H in a tube of radius 6, m = 2, odd in z: a lower bound from the local energy, built term by term

An electron moves at distance r from a charge 1 fixed at the origin, and at distance ρ from the z axis. A hard wall confines it to ρ ≤ 6. E is the lowest level with angular momentum 2 about the z axis that is odd in z. In atomic units
  H = −∇²/2 + V, with V = −1/r.
A large variational calculation gives E ≈ 0.232206 (computed). The task is to prove a lower bound without a basis set.

The configurations are 0 ≤ ρ ≤ r with ρ ≤ 6. The lowest state is unique and has no nodes beyond those that its symmetry forces, so it is χ times a function of r and ρ, where χ = (x + iy)²z. As ∇²χ = 0, ∇²(χf) = χΔf, where Δf = ∇²f + 2∇χ·∇f/χ. Then
  |∇r|² = 1, |∇ρ|² = 1, ∇r·∇ρ = ρ/r, Δr = 8/r, Δρ = 5/ρ.

The local energy of φ = χ exp(−S) is
  W = Hφ/φ = V + ΔS/2 − |∇S|²/2.
For any state ψ of this form, integration by parts gives ⟨ψ|H − W|ψ⟩ = ∫|∇ψ − ψ∇φ/φ|²/2 ≥ 0, so E ≥ inf W (Barta's inequality). Here S must be finite inside the region. It may have cusps, but no kink across a surface, which would add a delta function to W. W is concave in the coefficients of S, so optimizing them is a convex problem with one constraint for each configuration, and only a few constraints are active. Adding a multiple of f to S changes W at the rate Δf/2 − ∇S·∇f. It can raise the best bound by at most its coefficient times the sum of these rates, weighted by the active constraints' Lagrange multipliers. Limits are for ε → 0⁺. Where W diverges, the constraint is that its leading coefficient is not negative, and the rates are those of that coefficient. The rates use the printed coefficients. Multipliers and optimized values are only computed. The multipliers add up to 1, apart from those where W diverges, and negligible ones are left out. “Proved” means that W ≥ the bound, with its denominators cleared, was verified rigorously for all configurations by Bernstein subdivision. Proved bounds are rounded down, and the gaps and their percentages come from the bounds and E as printed.

Start with S = αr + β ln(36 − ρ²), for which
  W = (4α − 1)/r − α²/2 − 6β/(36 − ρ²) + 2αβρ²/(r(36 − ρ²)) − 2(β² + β)ρ²/(36 − ρ²)².
With β = −1 and α = 0.26, E ≥ 0.132 is proved, which leaves a gap of 0.10 to the computed E.
At the optimum, the active constraints are:
  (1) r = 1/ε, ρ = 0 (far away, along the axis): W → −α²/2 − β/6, multiplier 0.86
  (2) r = 2.1, ρ = 2.1 (perpendicular to the axis): multiplier 0.14
  (3) r = 6, ρ = 6 − ε (at the wall, perpendicular to the axis): ε²W → −β²/2 − β/2, multiplier 0.33
Constraint (2) lies on r = ρ, where
  W = (4α − 1)/ρ − 6β/(36 − ρ²) − 2βρ²/(36 − ρ²)² − (α − 2βρ/(36 − ρ²))²/2.

Each new term comes from a scan of simple ones, with constants sized from the variational wave function. Every candidate in turn is added, with all the coefficients roughly optimized, and one is picked by how much of the gap it closes, with a penalty for a long Δf. The other candidates shown are sampled afterwards, favouring those that gain, but leaving out any that beat it or nearly tie. Pairs of the candidates shown are tried too, though some may be skipped. A pair is kept only if it looks clearly better than those tried that include the term picked and have no tiny coefficient. The search also tries dropping a term that it added earlier, or changing any constant in it. These tries are reported only when they are adopted.

Round 1. About 70 candidates are tried for a term γf, including these:
  f = ρ⁴/(r³(2 + r)), Δf = 32ρ²/(r³(2 + r)) − 36ρ⁴/(r⁵(2 + r)) − 10ρ⁴/(r⁴(2 + r)²) + 2ρ⁴/(r³(2 + r)³).
  f = r/(20 + ρ²), Δf = 8/(r(20 + ρ²)) − 12r/(20 + ρ²)² − 4ρ²/(r(20 + ρ²)²) + 8rρ²/(20 + ρ²)³. It makes ε²W → −2γ²/194481 at r = 1/ε + 1, ρ = 1, so γ = 0.
  f = rρ², Δf = 12r + 12ρ²/r. It makes ε²W → −2γ² at r = 1/ε + 1, ρ = 1, so γ = 0.
  f = ρ⁴/(2 + r)², Δf = 32ρ²/(2 + r)² − 32ρ⁴/(r(2 + r)³) + 6ρ⁴/(2 + r)⁴.
  f = ρ⁴/(2 + r)³, Δf = 32ρ²/(2 + r)³ − 48ρ⁴/(r(2 + r)⁴) + 12ρ⁴/(2 + r)⁵.
  f = ln(5 + ρ²), Δf = 12/(5 + ρ²) − 4ρ²/(5 + ρ²)².
  f = r²ρ²/(100 + r²), Δf = 12r²/(100 + r²) + 26ρ²/(100 + r²) − 34r²ρ²/(100 + r²)² + 8r⁴ρ²/(100 + r²)³.
With all the coefficients optimized again:
  f | rates at (1), (2), (3) | weighted sum | best γ | bound
  ρ⁴/(r³(2 + r)) | 0, −0.55, 0 | −0.077 | no gain (meaning under about 1% of what is left to gain)
  ρ⁴/(2 + r)² | 0, 1.6, 0 | 0.22 | 0.029 | 0.135
  ρ⁴/(2 + r)³ | 0, 0.21, 0 | 0.029 | 0.15 | 0.135
  ln(5 + ρ²) | 1.2, 0.36, 0 | 1.1 | 0.12 | 0.186
  r²ρ²/(100 + r²) | 6, 0.64, 0 | 5.2 | 0.041 | 0.212
Keep r²ρ²/(100 + r²), so that S = αr + β ln(36 − ρ²) + γr²ρ²/(100 + r²).
With γ = 0.04, β = −0.9 and α = 0.34, E ≥ 0.211 is proved, which leaves a gap of 0.021.
At the optimum, the active constraints are:
  (1) r = 4.8, ρ = 4.8 (perpendicular to the axis): multiplier 0.61
  (2) r = 4.9, ρ = 0 (along the axis): W = −α²/2 + 40α/49 − β/6 + 14406γ/12401 − 10/49, multiplier 0.39
Constraint (2) lies on ρ = 0, where
  W = (4α − 1)/r − α²/2 − β/6 + 6γr²/(100 + r²).

Round 2. About 70 candidates are tried for a term δf, including these:
  f = ln(5 + r), Δf = 8/(r(5 + r)) − 1/(5 + r)².
  f = ρ²/(20 + r)², Δf = 12/(20 + r)² − 24ρ²/(r(20 + r)³) + 6ρ²/(20 + r)⁴.
  f = ρ⁴/(r³(20 + r)), Δf = 32ρ²/(r³(20 + r)) − 36ρ⁴/(r⁵(20 + r)) − 10ρ⁴/(r⁴(20 + r)²) + 2ρ⁴/(r³(20 + r)³).
  f = ρ⁴/(5 + r), Δf = 32ρ²/(5 + r) − 16ρ⁴/(r(5 + r)²) + 2ρ⁴/(5 + r)³.
  f = ρ⁴/(2 + r), Δf = 32ρ²/(2 + r) − 16ρ⁴/(r(2 + r)²) + 2ρ⁴/(2 + r)³.
  f = ρ⁴/(5 + r)³, Δf = 32ρ²/(5 + r)³ − 48ρ⁴/(r(5 + r)⁴) + 12ρ⁴/(5 + r)⁵.
  f = ρ²/(5 + ρ²), Δf = 20(15 + ρ²)/(5 + ρ²)³.
With all the coefficients optimized again:
  f | rates at (1), (2) | weighted sum | best δ | bound
  ln(5 + r) | −0.036, 0.043 | −0.0052 | −1.1 | 0.2175
  ρ²/(20 + r)² | −0.0082, 0.0097 | −0.0012 | −1.5 | 0.2128
  ρ⁴/(r³(20 + r)) | −0.062, 0 | −0.038 | −0.52 | 0.2217
  ρ⁴/(5 + r) | −16, 0 | −9.8 | −0.0016 | 0.2221
  ρ⁴/(2 + r) | −24, 0 | −15 | −0.0011 | 0.2234
  ρ⁴/(5 + r)³ | −0.20, 0 | −0.12 | −0.15 | 0.2249
  ρ²/(5 + ρ²) | −0.052, 1.2 | 0.44 | 0.025 | 0.2142
Keep ρ⁴/(5 + r)³, so that S = αr + β ln(36 − ρ²) + γr²ρ²/(100 + r²) + δρ⁴/(5 + r)³.
With δ = −0.16, γ = 0.041, β = −0.987 and α = 0.353, E ≥ 0.2245 is proved, which leaves a gap of 0.0077.
At the optimum, the active constraints are:
  (1) r = 5.36, ρ = 3.46 (at 40° to the axis): multiplier 0.87
  (2) r = 5.3, ρ = 5.3 (perpendicular to the axis): multiplier 0.11
  (3) r = 40, ρ = 5.5 (at 8° to the axis): multiplier 0.02

Round 3. About 70 candidates are tried for a term ηf, including these:
  f = ln(1 + ρ), Δf = 5/(ρ(1 + ρ)) − 1/(1 + ρ)². It makes εW → 5η/2 at r = 5 + ε, ρ = ε, so η ≥ 0.
  f = ln(5 + ρ²).
  f = ρ⁴/r, Δf = 32ρ²/r − 14ρ⁴/r³.
  f = ln(5 + r).
  f = ρ⁴/(100 + r²), Δf = 32ρ²/(100 + r²) − 34ρ⁴/(100 + r²)² + 8r²ρ⁴/(100 + r²)³.
  f = ln(100 + r²), Δf = 18/(100 + r²) − 4r²/(100 + r²)².
  f = ρ³/(20 + r), Δf = 21ρ/(20 + r) − 14ρ³/(r(20 + r)²) + 2ρ³/(20 + r)³.
With all the coefficients optimized again:
  f | rates at (1), (2), (3) | weighted sum | best η | bound
  ln(1 + ρ) | 0.0077, −0.22, −0.31 | −0.024 | no gain
  ln(5 + ρ²) | 0.036, −0.44, −0.62 | −0.029 | −0.0089 | 0.2251
  ρ⁴/r | 14, −100, −27 | 0.64 | 0.00064 | 0.2250
  ln(5 + r) | 0.00949, −0.105, −0.0130 | −0.0036 | −1.0 | 0.2285
  ρ⁴/(100 + r²) | 0.66, −4.7, −0.63 | 0.045 | 0.0086 | 0.2250
  ln(100 + r²) | 0.017, −0.081, −0.028 | 0.0053 | 1.1 | 0.2283
  ρ³/(20 + r) | 0.57, −3.6, −2.6 | 0.048 | 0.022 | 0.2253
Keep ln(5 + r), so that S = αr + β ln(36 − ρ²) + γr²ρ²/(100 + r²) + δρ⁴/(5 + r)³ + η ln(5 + r).
With η = −1.04, δ = −0.14, γ = 0.037, β = −0.99 and α = 0.458, E ≥ 0.2283 is proved, which leaves a gap of 0.0039.

So far, S = 0.458r − 0.99 ln(36 − ρ²) + 0.037r²ρ²/(100 + r²) − 0.14ρ⁴/(5 + r)³ − 1.04 ln(5 + r)
gives E ≥ 0.2283. The gap is 3.9% of the first one. Optimized, all the terms give 0.2285, and leaving out one that was added earlier would give:
  without r²ρ²/(100 + r²): 0.135
  without ρ⁴/(5 + r)³: 0.2175

The search went further. Those steps are left out, as each gained little or was not proved, but they did lead to a better bound. The best one proved is E ≥ 0.2287, which leaves a gap of 0.0035, and comes from
  S = 0.49r − 0.993 ln(36 − ρ²) + 0.034r²ρ²/(100 + r²) − 0.12ρ⁴/(5 + r)³ − 1.2 ln(5 + r) − 0.05 ln(10 + r²).